Casimir inequalities for the spin-(1, 1, ½, 1, 1) Heisenberg kagome strip

Each cell n ∈ ℤ has spins aₙ, bₙ, cₙ, dₙ and fₙ of lengths 1, 1, ½, 1 and 1 (ħ = 1), and

H = Σₙ [aₙ·cₙ + bₙ·cₙ + cₙ·dₙ + cₙ·fₙ + aₙ·dₙ + bₙ·fₙ + 2 (dₙ·aₙ₊₁ + fₙ·bₙ₊₁)].

Bound the ground-state energy per cell, e, in exact rationals by adding angular momenta.

Bounds and percentage ranges are rounded outwards (lower ends down, upper ends up), but a fraction's decimal after ≈ is rounded to the nearest. The gap and percentages come from the printed bounds.

Averaged over n, let x = ⟨aₙ·cₙ + bₙ·cₙ + cₙ·dₙ + cₙ·fₙ⟩/4, y = ⟨aₙ·dₙ + bₙ·fₙ⟩/2 and z = ⟨dₙ·aₙ₊₁ + fₙ·bₙ₊₁⟩/2, so that e = 4x + 2y + 4z. A block here is two groups of spins, with one coupling inside each and one between them. The pairs in a group of total length A add up to [A(A + 1) − Σs(s + 1)]/2, and groups of lengths A ≥ B have a scalar product in [−B(A + 1), AB]. A block's lowest level, averaged over its images under the lattice's symmetries, is a linear inequality on the means, and a linear program combines these.

Single bonds give x ≥ −1, y ≥ −2 and z ≥ −2, so e ≥ −4 − 4 − 8 = −16.

Blocks of three spins:
- (a₁ + c₁ + d₁)² ≥ 3/4 (spin ½ or more) puts its three pairs' sum at or above (3/4 − 2×2 − 3/4)/2, so 2x + y ≥ −2 (the last optimum had −4).
Then e = 2(2x + y) + 4z ≥ −4 − 8 = −12. An optimal point is x = −1/2, y = −1, z = −2. Such blocks of four, five or six gain nothing in x, y and z alone.

Bring in the uncoupled p = ⟨cₙ·aₙ₊₁ + cₙ·bₙ₊₁ + dₙ·cₙ₊₁ + fₙ·cₙ₊₁⟩/4, which must cancel in the end:
- With c₁ + d₁ of length ½ or 3/2, (a₁ + a₂)·(c₁ + d₁) + 2 c₁·d₁ is at least −3/2 − 2 = −7/2 or −9/2 + 1 = −7/2, so 3x + y + z + p ≥ −7/2.
- With d₁ + a₂ of length 0, 1 or 2, −2 c₁·(d₁ + a₂) + d₁·a₂ is at least 0 − 2 = −2, −1 − 1 = −2 or −2 + 1 = −1, so −2x + z − 2p ≥ −2.
Then e = 2(3x + y + z + p) + (−2x + z − 2p) + z ≥ −7 − 2 − 2 = −11. An optimal point is x = −1/4, y = −1, z = −2, p = 1/4.

Bring in the uncoupled q = ⟨aₙ·aₙ₊₁ + bₙ·bₙ₊₁ + dₙ·dₙ₊₁ + fₙ·fₙ₊₁⟩/4, which must cancel in the end:
- With a₁ + c₁ + a₂ of length ½, 3/2 or 5/2, 5 d₁·(a₁ + c₁ + a₂) + 2 (a₁·c₁ + a₁·a₂ + c₁·a₂) is at least −5 − 4 = −9, −25/2 − 1 = −27/2 or −35/2 + 4 = −27/2, so 7x + 5y + 5z + 2p + 2q ≥ −27/2.
- d₁·(c₁ + a₂) ≥ −1×(3/2 + 1), so x + z ≥ −5/2.
- (c₁ + d₁ + a₂)² ≥ 3/4 (spin ½ or more) puts its three pairs' sum at or above (3/4 − 3/4 − 2×2)/2, so x + z + p ≥ −2.
- With a₁ + c₁ of length ½ or 3/2, −3 a₂·(a₁ + c₁) + 2 a₁·c₁ is at least −3/2 − 2 = −7/2 or −9/2 + 1 = −7/2, so 2x − 3p − 3q ≥ −7/2.
- With d₁ + a₂ of length 0, 1 or 2, a₁·(d₁ + a₂) + 2 d₁·a₂ is at least 0 − 4 = −4, −2 − 2 = −4 or −3 + 2 = −1, so y + 2z + q ≥ −4.
Then e = (4/15)(7x + 5y + 5z + 2p + 2q) + (2/3)(x + z) + (2/3)(x + z + p) + (2/5)(2x − 3p − 3q) + (2/3)(y + 2z + q) ≥ −18/5 − 5/3 − 4/3 − 7/5 − 8/3 = −32/3 ≈ −10.6667. An optimal point is x = −1/2, y = −1/3, z = −2, p = 1/2, q = 1/3.

All two-group blocks of up to six among seven consecutive spins (ordered a₁, b₁, c₁, d₁, f₁, a₂, …), with 12 unknowns, give e ≥ −1370/129 ≈ −10.6202 from 10 inequalities, a separate certificate that is not printed. The uncoupled p and q were picked with hindsight, by trying subsets of the means in this program's certificate.

From above, take products of blocks in which two groups at full length are coupled to their least total spin. The projection theorem gives the moments, and a bond between blocks has their product. Periods of 1 and 2 cells were searched.
- Single spins, repeated every cell: point a₁, b₁ up and c₁, d₁, f₁ down. Then x = (−2×1/2 + 2×1/2)/4 = 0, y = −1 and z = −1, so e ≤ −6.
- Pairs, repeated every cell: couple d₁ with a₂ to a singlet, so that ⟨d₁·a₂⟩ = −2; likewise f₁ with b₂; point c₁ up. Then x = 0, y = 0 and z = −2, so e ≤ −8.
- Up to five spins, repeated every two cells: couple c₁ + a₂ (spin 3/2) with d₁ + c₂ (spin 3/2) to a singlet, so that, for example, ⟨c₁·c₂⟩ = −5/12, ⟨d₁·a₂⟩ = −5/3 and ⟨c₁·d₁⟩ = −5/6; couple f₁ with b₂ to a singlet, so that ⟨f₁·b₂⟩ = −2; likewise d₂ with a₃; likewise f₂ with b₃. Then x = (6×0 − 2×5/6)/8 = −5/24, y = 0 and z = (−5/3 − 3×2)/4 = −23/12, so e ≤ −17/2 = −8.5.

Numerically, weighted clusters of 9 spins certify e ≥ −9.956 (0.1 s for the best cluster tried), and a matrix-product state of bond dimension 32 certifies e ≤ −9.314 (4 s). The gap between the rational bounds −1370/129 (from all two-group blocks) and −17/2 is 2.12, about 23% of |e| ≈ 9.314. By the numerical bounds, the rational lower bound's own error is 31 to 62% of that gap.

The matrix-product state has x = −0.279, y = −0.477, z = −1.811, p = 0.205 and q = 0.398 (uncertified). Its excess over −32/3, which includes its own error, is the sum of each inequality's slack times its multiplier:

inequality | slack | multiplier | product
7x + 5y + 5z + 2p + 2q ≥ −27/2 | 1.313 | 4/15 | 0.350
x + z ≥ −5/2 | 0.410 | 2/3 | 0.273
x + z + p ≥ −2 | 0.115 | 2/3 | 0.077
2x − 3p − 3q ≥ −7/2 | 1.133 | 2/5 | 0.453
y + 2z + q ≥ −4 | 0.299 | 2/3 | 0.199

These products, from the rounded means, add up to 1.352.